Free energy of the Blume–Capel model on the square–octagon lattice

The infinite square–octagon lattice has sites A, B, C and D in each cell (x,y). The bonds are A–B, A–C, A–D(0,−1), B–C(−1,0), B–D, C–D and their translates, where a bare letter means cell 0. Each site has a spin σ = +1, 0 or −1. The Boltzmann weight has a factor (3/2)^(σᵢσⱼ) for each bond and 2^(σᵢ²) for each site. Z sums these weights on a box of N sites with free boundaries. Bound p = lim (ln Z)/N, which is −βf per site.

Bounds are rounded outwards (lower ones down, upper ones up). Gaps and percentages come from the printed numbers.

Give the states +, 0, − independent probabilities (2/5, 1/5, 2/5) on every site. By Gibbs–Bogoliubov, p is at least any state's entropy plus its mean log weight, here 1.0549 + (4/5) ln 2, so p ≥ 1.6094.

Order the sites by y, then x, then letter, and write the weight as a product of one factor W per site, which depends on that site and on a few earlier ones, its shield. Summing over the last site turns its W into a number R(shield), and so on backwards, so each site multiplies Z by between min R and max R. Moving a positive factor from some sites in one W to their translates in another leaves p unchanged, and can make R more even. Each site is numbered 0, and its shield 1, 2, … is the first k of its list, but always includes those before the semicolon, with which it interacts.
A: D(0,−1); C(−1,0), D(1,−1), D(−1,0), D(2,−1), D(3,−1)
B: A, C(−1,0); D(1,−1), D(−1,0), D(2,−1), D(−2,0)
C: A; B, D(1,−1), D(2,−1), D(−1,0), D(3,−1)
D: C, B; D(−1,0), D(−2,0), D(1,−1), D(2,−1)
Shield states are listed up to reversing all spins.

With nothing moved, only the sites that interact with site 0 matter.
A: W = (3/2)^(σ₀σ₁) · 2^(σ₀²), so R(+) = 3 + 1 + 4/3 = 16/3, R(0) = 2×2 + 1 = 5.
B: W = (3/2)^(σ₀σ₁ + σ₀σ₂) · 2^(σ₀²), so R(++) = 9/2 + 1 + 8/9 = 115/18, R(+0) = R(0+) = 3 + 1 + 4/3 = 16/3, R(+−) = R(00) = 2×2 + 1 = 5.
C: W = (3/2)^(σ₀σ₁) · 2^(σ₀²), so R(+) = 3 + 1 + 4/3 = 16/3, R(0) = 2×2 + 1 = 5.
D: W = (3/2)^(σ₀σ₁ + σ₀σ₂) · 2^(σ₀²), so R(++) = 9/2 + 1 + 8/9 = 115/18, R(+0) = R(0+) = 3 + 1 + 4/3 = 16/3, R(+−) = R(00) = 2×2 + 1 = 5.
Hence 5 × 5 × 5 × 5 ≤ e^(4p) ≤ 16/3 × 115/18 × 16/3 × 115/18, and 1.609 ≤ p ≤ 1.765.

At k = 1, move factors from 1 of A to 0 of D and 1 of C to 0 of A.
A: W = (3/2)^(σ₀σ₁) · 2^(σ₀²) · (12/13)^(−σ₀² + σ₁²), so R(+) = 3 + 12/13 + 4/3 = 205/39, R(0) = 2×13/6 + 1 = 16/3.
B: W = (3/2)^(σ₀σ₁ + σ₀σ₂) · 2^(σ₀²), so R(++) = 9/2 + 1 + 8/9 = 115/18, R(+0) = R(0+) = 3 + 1 + 4/3 = 16/3, R(+−) = R(00) = 2×2 + 1 = 5.
C: W = (3/2)^(σ₀σ₁) · 2^(σ₀²) · (12/13)^(σ₁²), so R(+) = 36/13 + 12/13 + 16/13 = 64/13, R(0) = 2×2 + 1 = 5.
D: W = (3/2)^(σ₀σ₁ + σ₀σ₂) · 2^(σ₀²) · (13/12)^(σ₀²), so R(++) = 39/8 + 1 + 26/27 = 1477/216, R(+0) = R(0+) = 13/4 + 1 + 13/9 = 205/36, R(+−) = R(00) = 2×13/6 + 1 = 16/3.
Hence 205/39 × 5 × 64/13 × 16/3 ≤ e^(4p) ≤ 16/3 × 115/18 × 5 × 1477/216, and 1.634 ≤ p ≤ 1.766.

At k = 2, move factors from 1 of B to 0 of A; 2 of B to 0 of C; 1 of C to 0 of A; 2 of D to 0 of B; 1 of D to 0 of C; 1,2 of B to 0,2 of A; 1,2 of C to 1,0 of B and 1,2 of D to 0,2 of C.
A: W = (3/2)^(σ₀σ₁) · 2^(σ₀²) · (14/13)^(σ₀²) · (15/14)^(σ₀²) · (8/7)^(σ₀σ₂), so R(++) = 360/91 + 1 + 35/26 = 1147/182, R(+0) = 45/13 + 1 + 20/13 = 6, R(+−) = 315/104 + 1 + 160/91 = 4213/728, R(0+) = 240/91 + 1 + 105/52 = 2059/364, R(00) = 2×30/13 + 1 = 73/13.
B: W = (3/2)^(σ₀σ₁ + σ₀σ₂) · 2^(σ₀²) · (13/14)^(σ₁²) · (16/17)^(−σ₀² + σ₂²) · (7/8)^(σ₁σ₂) · (26/25)^(σ₀σ₁), so R(++) = 3.803 + 0.765 + 0.694 = 5.262, R(+0) = 3.078 + 0.929 + 1.265 = 5.272, R(+−) = 2.207 + 0.999 + 2.041 = 5.247, R(0+) = 3.0000 + 0.9412 + 1.3333 ≈ 5.275, R(00) = 2×2.125 + 1 = 5.250.
C: W = (3/2)^(σ₀σ₁) · 2^(σ₀²) · (17/16)^(2σ₀²) · (14/15)^(σ₁²) · (25/26)^(σ₁σ₂) · (17/15)^(σ₀σ₂), so R(++) = 3.445 + 0.897 + 1.192 = 5.534, R(+0) = 3.161 + 0.933 + 1.405 = 5.499, R(+−) = 2.9006 + 0.9707 + 1.6559 ≈ 5.527, R(0+) = 2.559 + 1 + 1.992 = 5.551, R(00) = 2×2.258 + 1 = 5.516.
D: W = (3/2)^(σ₀σ₁ + σ₀σ₂) · 2^(σ₀²) · (16/17)^(σ₁² + σ₂²) · (15/17)^(σ₁σ₂), so R(++) = 3.517 + 0.782 + 0.695 = 4.994, R(+0) = R(+−) = R(0+) = 2.824 + 0.941 + 1.255 = 5.020, R(00) = 2×2.000 + 1 = 5.000.
Hence, rounding outwards, 73/13 × 5.246 × 5.499 × 4.993 ≤ e^(4p) ≤ 1147/182 × 5.275 × 5.552 × 5.020, and 1.673 ≤ p ≤ 1.708.

Next, arbitrary moved factors are optimized for each side separately, the lower one by a local search. The upper bound is then the Markov entropy decomposition, which replaces the entropy per site by that of a site given its shield. Gaps are relative to Δ = p − 1.5607, the gain over uniformly random states, which is 0.131 at the midpoint of the best bounds.
k | shield states | p ≥ | p ≤ | gap/Δ | time
1 | 14 | 1.636 | 1.739 | 79% | 0.2 s
2 | 20 | 1.682 | 1.701 | 15% | 0.2 s
3 | 56 | 1.6911 | 1.6928 | 1.3% | 0.2 s
4 | 164 | 1.69151 | 1.69246 | 0.73% | 0.3 s
5 | 488 | 1.69190 | 1.69203 | 0.099% | 0.6 s
6 | 1,460 | 1.691936 | 1.691993 | 0.044% | 3 s

The Bethe approximation, 1.6893, lies 2.0% of Δ below the best lower bound. At k = 5, the upper bound is 1.765 with nothing moved, 1.7382 with one-site factors, 1.69209 with pairs and 1.69203 with triples, as with all factors.

The local distribution that attains the k = 6 upper bound has, uncertified, ⟨σᵢσⱼ⟩ = 0.283 and ⟨σᵢ²⟩ = 0.832, against 0 and 0.800 in the product state. With the weight 2^(σᵢ²) changed to w^(σᵢ²), the bounds on p are these.
w | product state ≥ | k = 5 ≥ | k = 5 ≤
5/4 | 1.252 | 1.319005 | 1.319058
3/2 | 1.386 | 1.459118 | 1.459194
5/3 | 1.466 | 1.542812 | 1.542904
2 | 1.609 | 1.69190 | 1.69203
5/2 | 1.791 | 1.88091 | 1.88108
3 | 1.947 | 2.03996 | 2.04017
5 | 2.405 | 2.50297 | 2.50328